A particle in a polyiamond of 33 triangles

·· ·· ▲A ▼B ▲C ·· ·· ·· ·· ·· ··
·· ·· ▼D ▲E ▼F ▲G ▼H ·· ·· ▲I ··
▲J ▼K ▲L ▼M ▲N ▼O ▲P ▼Q ▲R ▼S ▲T
▼U ▲V ▼W ·· ▼X ▲Y ▼Z ▲a ▼b ▲c ··
·· ·· ·· ·· ▲d ▼e ▲f ·· ·· ▼g ··

These equilateral triangles of side 1 are joined along their common edges. Bound the lowest eigenvalue λ₁ of the continuum −∇² with hard walls. Which corners limit the accuracy?

Bounds are rounded outwards (lower ones down, upper ones up), and the tabulated levels μ are rounded down. Gaps come from the printed bounds.

The area is 33√3/4, so Faber–Krahn gives λ₁ ≥ 1.271. Along the three lattice directions, chord lengths ℓ are at most (6, 5, 4) in M; (6, 5, 3) in N; (6, 4, 3) in O and P. Each chord costs at least π²/ℓ², |∇ψ|² is 2/3 of the three squared derivatives' sum, and no triangle, listed or not, has a smaller Σ1/ℓ² than the first, so λ₁ ≥ (2π²/3)(1/36 + 1/25 + 1/16) ≥ 0.8571.

Crouzeix–Raviart functions are linear on each triangle and match only at edge midpoints. Their lowest level μ obeys μu = 16u − 4s, where s sums u over the other edges of an edge's two triangles. By Collatz–Wielandt, the largest s/u for any positive u on the 37 inner edges bounds μ from below:

edge | u | s | s/u ≤
AB | 10 | 17 + 16 = 33 | 3.300
AD | 17 | 10 + 47 = 57 | 3.353
BC | 16 | 10 + 45 = 55 | 3.438
CF | 45 | 16 + 69 + 71 = 156 | 3.467
DE | 47 | 17 + 69 + 77 = 163 | 3.469
EF | 69 | 45 + 47 + 77 + 71 = 240 | 3.479
EM | 77 | 47 + 69 + 65 + 87 = 268 | 3.481
FG | 71 | 45 + 69 + 46 + 86 = 246 | 3.465
GH | 46 | 71 + 86 = 157 | 3.414
GO | 86 | 71 + 46 + 94 + 88 = 299 | 3.477
IS | 10 | 23 + 10 = 33 | 3.300
JK | 11 | 5 + 31 = 36 | 3.273
JU | 5 | 11 + 5 = 16 | 3.200
KL | 31 | 11 + 65 + 31 = 107 | 3.452
LM | 65 | 77 + 31 + 31 + 87 = 226 | 3.477
LW | 31 | 31 + 65 + 11 = 107 | 3.452
MN | 87 | 77 + 65 + 94 + 66 = 302 | 3.472
NO | 94 | 86 + 87 + 66 + 88 = 327 | 3.479
NX | 66 | 87 + 94 + 48 = 229 | 3.470
OP | 88 | 86 + 94 + 55 + 71 = 306 | 3.478
PQ | 55 | 88 + 71 + 31 = 190 | 3.455
PZ | 71 | 88 + 55 + 59 + 45 = 247 | 3.479
QR | 31 | 55 + 23 + 28 = 106 | 3.420
RS | 23 | 10 + 31 + 28 + 10 = 79 | 3.435
Rb | 28 | 31 + 23 + 26 + 17 = 97 | 3.465
ST | 10 | 10 + 23 = 33 | 3.300
UV | 5 | 5 + 11 = 16 | 3.200
VW | 11 | 31 + 5 = 36 | 3.273
XY | 48 | 66 + 59 + 41 = 166 | 3.459
YZ | 59 | 71 + 48 + 41 + 45 = 205 | 3.475
Ye | 41 | 48 + 59 + 17 + 17 = 141 | 3.440
Za | 45 | 71 + 59 + 26 = 156 | 3.467
ab | 26 | 28 + 45 + 17 = 90 | 3.462
bc | 17 | 28 + 26 + 5 = 59 | 3.471
cg | 5 | 17 | 3.400
de | 17 | 41 + 17 = 58 | 3.412
ef | 17 | 41 + 17 = 58 | 3.412

So μ ≥ 16 − 4×268/77 = 160/77, from EM. Liu's bound 1/λ₁ ≤ 1/μ + (0.1893h)² allows for what such functions miss on triangles of side h. With h = 1 it gives λ₁ ≥ 1.933. From above, take a continuous piecewise linear ψ with these values on the lattice with h = 1/2, where dots lie on the wall:

             ·   ·   ·
           ·   4   4   ·
         ·   4   9   9   ·   ·   ·       ·
           ·   9  15  13   6   ·       ·   ·
     ·   ·   ·  13  19  15   ·   ·   ·   1   ·
   ·   1   3   7  15  20  16  10   6   3   1   ·
 ·   1   2   3   ·  13  18  16  11   6   ·   ·   ·
   ·   1   1   ·   ·  10  12   9   6   3   ·
     ·   ·   ·       ·   5   ·   ·   ·   1   ·
                   ·   1   1   ·       ·   ·
                 ·   ·   ·   ·   ·       ·

With Σψ² = 3883 and Σψψ′ = 9389 over neighbouring pairs, λ₁ ≤ 32(11649 − 9389)/(11649 + 9389) ≤ 3.438. On finer meshes, the same two methods give:

h | edges | μ | lower | upper | gap/upper | time
1/2 | 173 | 2.5868 | 2.528 | 3.427 | 26% | 20 ms
1/4 | 742 | 2.7875 | 2.770 | 3.108 | 11% | 40 ms
1/8 | 3068 | 2.871 | 2.866 | 3.000 | 4.5% | 80 ms
1/16 | 12472 | 2.9066 | 2.905 | 2.960 | 1.9% | 0.9 s (also bounding λ₂ to λ₅)

The finest mesh also proves λ₂ ≥ ρ = 4.48. For a normalized trial state u of energy Λ < ρ and a field σ with div σ = −Λu, let η² = ∫|σ − ∇u|². Lehmann–Goerisch gives 1/λ₁ ≤ 1/Λ + ρη²/(Λ²(ρ − Λ)).

degree | triangles | η² | lower | upper Λ | gap/upper | time
2 | 132 | 0.10322 | 2.71 | 3.00355 | 9.8% | 20 ms
4 | 132 | 0.027 | 2.872 | 2.949 | 2.6% | 30 ms
2 | 328, graded | 0.01414 | 2.903 | 2.94468 | 1.4% | 30 ms
4 | 524, graded | 0.000125 | 2.93205 | 2.93242 | 0.013% | 0.1 s

At a corner of angle θ, ψ grows as r to the power 180°/θ. With degree 4 and no grading, the small triangles that touch singular corners hold these shares of η²:

corner shared by | angle | exponent | share
GHOPQ | 300° | 3/5 | 37.7%
LMNWX | 300° | 3/5 | 23.9%
DEKLM | 300° | 3/5 | 18.2%
YZaef | 300° | 3/5 | 12.3%
CFGH | 240° | 3/4 | 3.2%
RSTbc | 300° | 3/5 | 2.6%
XYde | 240° | 3/4 | 1.1%
IQRS | 240° | 3/4 | 0.4%
the other nine together | – | – | 0.3%

The rest of the mesh holds 0.3%.